Two-electron density-matrix bounds for HBeSiH₂, (5e, 7o)

The model geometry is planar C2v, with these bond lengths in Å: Be–Si 2.12; Be–H1 1.34; Si–H2, Si–H3 1.49. Angles: Si–Be–H1 180°, H2–Si–Be 125°. H is the Coulomb Hamiltonian of 5 electrons in the 7 natural orbitals of a ²B₁ CASSCF/def2-SVP solution, with 8 inner orbitals (6 a₁, 1 b₁, 1 b₂) kept full. This finite model is defined by its integrals in double precision, and its lower bounds say nothing about the continuum.

Orbitals (C2v labels; main atomic weights; outer means beyond the valence shells):
1 (a₁): σ(Si–H); H2/H3 1s 49%, Si 3p 27%
2 (b₂): σ(Si–H); H2/H3 1s 57%, Si 3p 42%
3 (b₁): Si 3pπ
4 (a₁): σ*(Si–H); H2/H3 1s 48%, Si 3s 30%
5 (b₂): σ*(Si–H); Si 3p 54%, H2/H3 1s 40%
6 (b₂): outer
7 (b₁): partly outer Si d

The determinant Φ with occupations |2210000⟩ and unpaired spins up lies at −305.1466 hartree. E is H's lowest doublet eigenvalue, in millihartree (mEh) from there, and −E will be called the correlation energy. How closely does each positivity condition bound E, and what does it forbid?

Energy bounds are rounded outwards (lower ones down, upper ones up). The gaps and percentages that follow come from the printed numbers, and are rounded down where marked ≥.

⟨H⟩ is linear in the one- and two-electron density matrices (the moments), so its minimum under conditions that every state obeys is a lower bound, here certified in interval arithmetic. The minimizing moments are called the optimum. With annihilators a, occupations n = a†a and their total N, ⟨B†B⟩ ≥ 0 for any linear combination B of monomials aa (D), a†a† (Q) or a†a (G). For aaa (T1) or a†aa (T2), the three-electron terms cancel in ⟨B†B + BB†⟩ ≥ 0. With S_z = S = 1/2, the sum rules are ⟨X(N↑ − 3)⟩ = ⟨X(N↓ − 2)⟩ = ⟨XS₊⟩ = 0 for X = 1 or a†a. They fix 3 ↑↑, 6 ↑↓ and 1 ↓↓ electron pairs, and 6, 20 and 10 hole pairs. The 503 distinct moments fill blocks of these sizes.
operators | A₁ | A₂ | B₁ | B₂
D, Q, ΔS_z = 0 | 17 | 12 | 8 | 12
D, Q, ΔS_z = ±1 | 5 | 6 | 4 | 6
G, ΔS_z = 0 | 34 | 24 | 16 | 24
G, ΔS_z = ±1 | 17 | 12 | 8 | 12
T1, ΔS_z = ±1/2 | 36 | 36 | 36 | 39
T1, ΔS_z = ±3/2 | 8 | 12 | 8 | 7
T2, ΔS_z = ±1/2 | 122 | 108 | 122 | 138
T2, ΔS_z = ±3/2 | 36 | 36 | 36 | 39

H couples Φ by V = 121 mEh to a function with occupations |1111100⟩ that lies Δ = 1658 above it, so those two alone reach about Δ/2 − √(V² + Δ²/4) = −8.8. Full CI (124 ²B₁ functions) gives a state Ψ with the leading weights |2210000⟩ 0.971, |1111100⟩ 0.0087, |2012000⟩ 0.0045, |0212000⟩ 0.0033, |2010200⟩ 0.0031, |1211000⟩ 0.0018 and occupations 1.976, 1.971, 0.999, 0.028, 0.018, 0.005, 0.004. Ψ proves E ≤ −37.5517 and is numerically exact, so a lower bound's gap to that is its own slack. Among cheaper upper bounds, CISD (38 functions) gives −36.94, CISDT (87 functions) gives −37.15 and CISDTQ (119 functions) gives −37.5510, with excitations counted by orbital occupations.

In the ladder, Pauli caps each spin orbital at one electron. An eigenvalue is the least value of a condition's mean square over B with coefficients of norm 1, and the last column has those below −10⁻⁵ of the next two conditions, at each optimum.
conditions | E ≥ | gap | gap over −E | seconds | eigenvalues
D | −1345 | 1307.4483 | 3482% | 0.08 | Q −1.5, G −3.8
D+Pauli | −743 | 705.4483 | 1879% | 0.08 | Q −0.99, G −2.0
DQ | −75.4 | 37.8483 | 101% | 0.09 | G −0.076, T1 −0.046
DG | −42.91 | 5.3583 | 14% | 0.1 | Q −0.0097, T1 −0.0099
DQG | −41.89 | 4.3383 | 12% | 0.2 | T1 −0.0040, T2 −0.0081
DQG+T1 | −39.033 | 1.4813 | 3.9% | 0.3 | T2 −0.0019
DQG+T2 | −37.5873 | 0.0356 | 0.095% | 2.0 | T1 −0.00003
DQG+T1+T2 | −37.5805 | 0.0288 | 0.077% | 2.3 | –

D alone lets orbital 2 [σ(Si–H)] hold 2.42 electrons, and Pauli closes 46% of the D gap.

The D+Pauli optimum violates Q, for example on orbitals 1, 2 [σ(Si–H)]. Take B₁ = a†₁↑a†₁↓ and B₂ = a†₂↑a†₂↓.
rounded mean of | Ψ | D+Pauli
B₁†B₁ = (1−n₁↑)(1−n₁↓) = 1 − n₁↑ − n₁↓ + n₁↑n₁↓ | 0.006 | 0.460
B₂†B₂ = (1−n₂↑)(1−n₂↓) = 1 − n₂↑ − n₂↓ + n₂↑n₂↓ | 0.009 | 0.457
B₁†B₂ = a₁↓a₁↑a†₂↑a†₂↓ = a†₂↑a†₂↓a₁↓a₁↑ | 0.006 | −1.379
In the last column the cross term's size exceeds the Cauchy–Schwarz limit √(0.460×0.457) = 0.458. For B = B₁ + B₂, ⟨B†B⟩ = 0.460 + 0.457 − 2×1.379 = −1.841, against 0.027 in Ψ. In all, Q closes 95% of the D+Pauli gap. Imposing this 2×2 block alone gives E ≥ −559, or 28% of the gain from Q. All of Q on these 2 orbitals gives E ≥ −319, or 64% of that gain.

The DQ optimum violates G, for example on orbitals 1, 2 [σ(Si–H)]. Take B₁ = a†₁↓a₂↓ and B₂ = a†₂↑a₁↑.
rounded mean of | Ψ | DQ
B₁†B₁ = (1−n₁↓)n₂↓ = n₂↓ − n₁↓n₂↓ | 0.013 | 0.002
B₂†B₂ = n₁↑(1−n₂↑) = n₁↑ − n₁↑n₂↑ | 0.014 | −0.003
B₁†B₂ = a†₂↓a₁↓a†₂↑a₁↑ = a†₂↑a†₂↓a₁↓a₁↑ | 0.006 | 0.018
The last column's −0.003 for B₂ is already impossible, and the cross term makes it worse. For B = B₁ − B₂, ⟨B†B⟩ = 0.002 − 0.003 − 2×0.018 = −0.037, against 0.015 in Ψ. In all, G closes 89% of the DQ gap. Imposing this 2×2 block alone gives E ≥ −73.7, or 5.1% of the gain from G. All of G on these 2 orbitals gives E ≥ −71.4, or 12% of that gain.

The DG optimum violates Q, for example on orbitals 1, 2 [σ(Si–H)] and 4, 5 [σ*(Si–H)]. Take B₁ = a†₅↑a†₅↓, B₂ = a†₄↑a†₄↓, B₃ = a†₂↑a†₂↓ and B₄ = a†₁↑a†₁↓.
rounded mean of | Ψ | DG
B₁†B₁ = (1−n₅↑)(1−n₅↓) = 1 − n₅↑ − n₅↓ + n₅↑n₅↓ | 0.9860 | 0.9860
B₂†B₂ = (1−n₄↑)(1−n₄↓) = 1 − n₄↑ − n₄↓ + n₄↑n₄↓ | 0.9799 | 0.9804
B₃†B₃ = (1−n₂↑)(1−n₂↓) = 1 − n₂↑ − n₂↓ + n₂↑n₂↓ | 0.0087 | 0.0075
B₄†B₄ = (1−n₁↑)(1−n₁↓) = 1 − n₁↑ − n₁↓ + n₁↑n₁↓ | 0.0061 | 0.0072
B₁†B₂ = a₅↓a₅↑a†₄↑a†₄↓ = a†₄↑a†₄↓a₅↓a₅↑ | 0.0055 | 0.0057
B₁†B₃ = a₅↓a₅↑a†₂↑a†₂↓ = a†₂↑a†₂↓a₅↓a₅↑ | −0.0556 | −0.0613
B₁†B₄ = a₅↓a₅↑a†₁↑a†₁↓ = a†₁↑a†₁↓a₅↓a₅↑ | −0.0308 | −0.0302
B₂†B₃ = a₄↓a₄↑a†₂↑a†₂↓ = a†₂↑a†₂↓a₄↓a₄↑ | −0.0665 | −0.0684
B₂†B₄ = a₄↓a₄↑a†₁↑a†₁↓ = a†₁↑a†₁↓a₄↓a₄↑ | −0.0576 | −0.0610
B₃†B₄ = a₂↓a₂↑a†₁↑a†₁↓ = a†₁↑a†₁↓a₂↓a₂↑ | 0.0064 | 0.0020
For B = B₁ + B₂ + 9B₃ + 6B₄, the last column gives ⟨B†B⟩ = 0.9860 + 0.9804 + 81×0.0075 + 36×0.0072 + 2×0.0057 − 18×0.0613 − 12×0.0302 − 18×0.0684 − 12×0.0610 + 108×0.0020 = −0.3685, against 0.3338 in Ψ. In all, Q closes 19% of the DG gap. Imposing this 4×4 block alone gives E ≥ −42.86, or 4.9% of the gain from Q. All of Q on these 4 orbitals gives E ≥ −42.84, or 6.9% of that gain.

The DQG optimum violates T1, for example on orbitals 1 [σ(Si–H)], 3 [Si 3pπ] and 7 [partly outer Si d]. For B = a₇↑a₃↑a₁↑ (braces are anticommutators), {B†, B} = n₁↑n₃↑n₇↑ + (1−n₁↑)(1−n₃↑)(1−n₇↑) = 1 − n₁↑ − n₃↑ − n₇↑ + n₁↑n₃↑ + n₁↑n₇↑ + n₃↑n₇↑ has the mean 0.0001 in Ψ, but −0.0013 in that optimum. In all, T1 closes 66% of the DQG gap. Imposing this inequality alone gives E ≥ −41.86, or 1.1% of the gain from T1. All of T1 on these 3 orbitals gives E ≥ −41.81, or 2.8% of that gain.

The DQG optimum violates T2, for example on orbitals 1 [σ(Si–H)], 3 [Si 3pπ], 4 [σ*(Si–H)] and 7 [partly outer Si d]. Take B₁ = a†₄↓a₇↑a₁↑ and B₂ = a†₃↓a₇↑a₃↑.
rounded mean of | Ψ | DQG
{B₁†, B₁} = n₁↑(1−n₄↓)n₇↑ + (1−n₁↑)n₄↓(1−n₇↑) = n₄↓ − n₁↑n₄↓ + n₁↑n₇↑ − n₄↓n₇↑ | 0.0068 | 0.0064
{B₂†, B₂} = n₃↑(1−n₃↓)n₇↑ + (1−n₃↑)n₃↓(1−n₇↑) | 0.0024 | 0.0011
{B₁†, B₂} = −[n₇↑ + (1−n₇↑)]a†₁↑a†₃↓a₄↓a₃↑ = −a†₁↑a†₃↓a₄↓a₃↑ | −0.0031 | −0.0040
In the last column the cross term's size exceeds the Cauchy–Schwarz limit √(0.0064×0.0011) = 0.0027. For B = B₁ + 2B₂, ⟨B†B + BB†⟩ = 0.0064 + 4×0.0011 − 4×0.0040 = −0.0052, against 0.0040 in Ψ. In all, T2 closes 99.2% of the DQG gap. Imposing this 2×2 block alone gives E ≥ −41.84, or 1.2% of the gain from T2. All of T2 on these 4 orbitals gives E ≥ −41.11, or 18% of that gain.

The DQG+T1 optimum violates T2, for example on orbitals 2 [σ(Si–H)] and 6 [outer]. For B = a†₆↓a₆↑a₂↑, {B†, B} = n₂↑n₆↑(1−n₆↓) + (1−n₂↑)(1−n₆↑)n₆↓ = n₆↓ + n₂↑n₆↑ − n₂↑n₆↓ − n₆↑n₆↓ has the rounded mean 0.0000 in Ψ, but −0.0004 in that optimum. In all, T2 closes 98% of the DQG+T1 gap. Imposing this inequality alone gives E ≥ −39.014, or 1.3% of the gain from T2. All of T2 on these 2 orbitals gives E ≥ −39.002, or 2.1% of that gain.

The optima's moments, here and above, are uncertified. In this selection, n with no arrow counts both spins, and S is an orbital's spin.
rounded mean of | Ψ | DQG+T1+T2 | DQG+T1 | DQG | DQ
n₁ | 1.976 | 1.976 | 1.974 | 1.972 | 1.963
n₂ | 1.971 | 1.971 | 1.970 | 1.969 | 1.953
n₃ | 0.999 | 0.999 | 0.998 | 0.997 | 0.978
n₄ | 0.028 | 0.028 | 0.029 | 0.029 | 0.037
n₅ | 0.018 | 0.018 | 0.019 | 0.020 | 0.023
n₆ | 0.005 | 0.005 | 0.005 | 0.007 | 0.027
n₇ | 0.004 | 0.004 | 0.004 | 0.007 | 0.019
a†₄↑a†₄↓a₂↓a₂↑ | −0.067 | −0.067 | −0.065 | −0.065 | −0.093
a†₄↑a†₄↓a₁↓a₁↑ | −0.058 | −0.058 | −0.059 | −0.061 | −0.088
a†₅↑a†₅↓a₂↓a₂↑ | −0.056 | −0.056 | −0.057 | −0.059 | −0.081
S₄·S₅ | −0.007 | −0.007 | −0.006 | −0.006 | −0.009
S₁·S₂ | −0.006 | −0.006 | −0.005 | −0.003 | 0.003

So −37.5805 ≤ E ≤ −37.5517. CISD provably holds at least 36.94/41.89 ≥ 88.1% of the correlation energy by DQG, and 36.94/37.5805 ≥ 98.2% by DQG+T1+T2.